Moment bounds for a dimer of face-sharing t₂g ions with five electrons

The cluster has six orbitals and five electrons, with model parameters in eV:
- ions A and B: orbitals a, e and e′ at ε = 0; U = 2.5, J = 0.5
Each atom has Σ εᵢnᵢ + U Σ nᵢ↑nᵢ↓, plus Kanamori's (U − 5J/2)nᵢnⱼ − 2J Sᵢ·Sⱼ + J(c†ᵢ↑c†ᵢ↓cⱼ↓cⱼ↑ + h.c.) for each pair of its orbitals. The hopping −t Σσ (c†ᵢσ cⱼσ + h.c.) has t = 0.6 for A(a)–B(a); t = −0.15 for A(e)–B(e) and A(e′)–B(e′).

E(S) is this finite model's lowest energy with total spin S, measured from 4 eV, the rounded minimum without hopping. Do high-degree operators on single atoms or bilinears between atoms give the better lower bound?

Bounds are rounded outwards (lower ones down, upper ones up, after a tiny safety margin that can shift even round values). Gaps and percentages come from the printed numbers.

Writing n(s) for n electrons with spin s, the interacting atoms have these lowest energies at and near their fillings:
- A and B: 1(1/2) at 0; 2(0) at 2; 2(1) at 1; 3(1/2) at 4.5; 3(3/2) at 3; 4(0) at 9.5; 4(1) at 8.5

Without hopping, a lowest state has 2(1) on A and 3(3/2) on B, at 1 + 3. With it, numerical eigenvectors give E(1/2) ≤ −0.43131, E(3/2) ≤ −0.51498 and E(5/2) ≤ −0.59999. For certified lower bounds we minimize ⟨H⟩ over symmetric moments that make ⟨X†Y⟩ positive semidefinite for X and Y in one list for the whole cluster, in a state annihilated by Σnᵢ − 5, by the total Sᶻ − S and S⁺, and by operators that lead to an impossible sector. The list always has 1, c, c† and the bilinears within each atom.

One route adds the bilinears between atoms, which gives the D, Q and G conditions. The other makes each interacting atom's density matrix positive, and adds the spin-½ parts of its cubic operators c†cc and quintic ones c†c†ccc, with adjoints, in which just one orbital, a hopping one, appears an odd number of times. For example, with A's orbitals numbered in order, the commutator of c₁↑ with that atom's energy is 2.5n₁↓c₁↑ + n₂↑c₁↑ + 1.5n₂↓c₁↑ − 0.5S⁻₂c₁↓ + 0.5c†₁↓c₂↓c₂↑ + n₃↑c₁↑ + 1.5n₃↓c₁↑ − 0.5S⁻₃c₁↓ + 0.5c†₁↓c₃↓c₃↑. Spin dressing adds Sᶻc↑ + S⁻c↓, with an ion's spin and another atom's hopping electron.

constraints | moments for each S | seconds | E(1/2) ≥ | E(3/2) ≥ | E(5/2) ≥ | gap/|E(3/2)|
atomic density matrices | 106, 106, 106 | 0.4 | −1.651 | −1.142 | −0.60001 | 122%
those + cubic | 216, 216, 216 | 0.8 | −0.781 | −0.758 | −0.60001 | 47%
those + cubic + quintic | 1254, 1254, 1254 | 20 | −0.762 | −0.729 | −0.60001 | 42%
DQG | 96, 96, 96 | 0.5 | −0.685 | −0.5921 | −0.60001 | 15%
DQG + atomic density matrices | 134, 134, 134 | 0.5 | −0.585 | −0.5226 | −0.60001 | 1.5%
both routes | 1260, 1260, 1260 | 22 | −0.4936 | −0.51583 | −0.60001 | 0.17%
both + spin dressing | 1368, 1368, 1368 | 29 | −0.4867 | −0.51578 | −0.60001 | 0.16%

For the quartet, which hopping takes down to −0.515 eV, the atomic route leaves 2.8 times the gap that DQG does. The trial states put the quartet 85.01 meV above the sextet, and the table proves at least 84.21 meV. These are some uncertified optimal moments for S = 3/2, each rounded on its own, where a hop is Σσ (c†c + h.c.).

mean of | first row | with cubic | DQG | last row | trial state, symmetrized
electrons in A(a) | 0.837 | 0.604 | 0.724 | 0.505 | 0.500
electrons in A(e) | 0.832 | 0.948 | 0.888 | 0.998 | 1.000
spin squared on A | 2.813 | 2.831 | 2.728 | 2.801 | 2.804
hop A(a)–B(a) | 1.674 | 1.158 | 0.838 | 0.895 | 0.893
hop A(e)–B(e) | −0.663 | −0.379 | −0.301 | −0.213 | −0.205
spin product of A and B | −0.938 | −0.956 | −0.853 | −0.926 | −0.929

Scaling every hopping changes the comparison as follows, leaving out S = 5/2 (within 1 meV throughout).

S | factor | E(S) ≤ | with cubic | gap | DQG | gap
1/2 | 0.25 | −0.0653 | −0.184 | 182% | −0.282 | 332%
1/2 | 0.5 | −0.1576 | −0.375 | 138% | −0.370 | 135%
1/2 | 2 | −1.4316 | −1.841 | 29% | −1.669 | 17%
1/2 | 4 | −4.1437 | −4.575 | 10% | −4.295 | 3.7%
3/2 | 0.25 | −0.1091 | −0.1817 | 67% | −0.275 | 152%
3/2 | 0.5 | −0.2335 | −0.369 | 58% | −0.345 | 48%
3/2 | 2 | −1.2930 | −1.673 | 29% | −1.3658 | 5.6%
3/2 | 4 | −3.7163 | −3.897 | 4.9% | −3.7289 | 0.34%